Moments of a positive wave function for a quadratic-plus-sextic potential in five dimensions

(a) A particle in five dimensions has H = −∇² + V with V = r⁶/4 − 4r² (ħ²/2m = 1). E₀ is its lowest energy with angular momentum ℓ = 3. Enclose E₀ by the method of Handy and Bessis, with no trial state.
(b) As in (a), with V = r⁶/4 − 10r².

Bounds are rounded outwards (lower ones down, upper ones up). Gaps and percentages come from the rounded numbers as printed.

(a) Writing ψ = r³Yf(r), with Y a spherical harmonic, makes f a radial function in 11 dimensions, with ∇²f = f″ + 10f′/r and weight r¹⁰.

The lowest eigenfunction f is positive, so μₙ = (r²ⁿ e^(−r⁴/8), f) are moments of a positive measure; set μ₀ = 1. Moving H onto the test function gives Eμₙ = (H(r²ⁿ e^(−r⁴/8)), f), which fixes each next moment.

Eμ₀ = 5μ₁/2 gives μ₁ = 2E/5. Now μ₁ ≥ 0, that is E ≥ 0.

Eμ₁ = 9μ₂/2 − 22μ₀ gives μ₂ = (4E² + 220)/45. By Cauchy–Schwarz, μ₀μ₂ − μ₁² ≥ 0, that is 275 − 4E² ≥ 0. Its real zeros are near −8.29 and 8.2916. It is negative for E ≥ 8.3, so E₀ < 8.3.

Eμ₂ = 13μ₃/2 − 52μ₁ gives μ₃ = (8E³ + 2312E)/585. By Cauchy–Schwarz, μ₁μ₃ − μ₂² ≥ 0, that is −4E⁴ + 1171E² − 39325 ≥ 0. Its real zeros are near −15.9, −6.22, 6.221 and 15.9. It is negative on [0, 6.2], so E₀ > 6.2.

So 6.20 ≤ E₀ ≤ 8.30, a gap of 15% of the height above the bottom of the well (13.6). Numerically (uncertified) E₀ ≈ 7.478. On the same scale the lower bounds 0.00 and 6.20 miss it by 55% and 9.4%, and the upper by 6.0%.

(b) Eμ₀ = −7μ₁/2 gives μ₁ = −2E/7. Now μ₁ ≥ 0, that is E ≤ 0.

Eμ₁ = −22μ₀ − 3μ₂/2 gives μ₂ = (4E² − 308)/21. By Cauchy–Schwarz, μ₀μ₂ − μ₁² ≥ 0, that is 4E² − 539 ≥ 0. Its real zeros are near −11.6082 and 11.6. It is negative on [−11.6, 0], so E₀ < −11.6.

Eμ₂ = μ₃/2 − 52μ₁ gives μ₃ = (8E³ − 1240E)/21. By Cauchy–Schwarz, μ₁μ₃ − μ₂² ≥ 0, that is −4E⁴ + 619E² − 5929 ≥ 0. Its real zeros are near −12.02047, −3.20, 3.20 and 12.0. It is negative for E ≤ −12.021, so E₀ > −12.021.

Eμ₃ = 5μ₄/2 − 90μ₂ gives μ₄ = (16E⁴ − 1760E² − 55440)/105. By Cauchy–Schwarz, μ₂μ₄ − μ₃² ≥ 0, that is −4E⁶ + 1363E⁴ − 115120E² + 266805 ≥ 0. Its real zeros are near −14.0, −11.987281, −1.54, 1.54, 12.0 and 14.0. It is negative on [−11.9872, −11.6], so E₀ < −11.9872.

So −12.0210 ≤ E₀ ≤ −11.9872, a gap of 0.27% of the height above the bottom of the well (12.3). Numerically (uncertified) E₀ ≈ −11.99536. On the same scale the lower bound misses it by 0.21%, and the upper bounds 0.0000, −11.6000 and −11.9872 by 98%, 3.2% and 0.066%.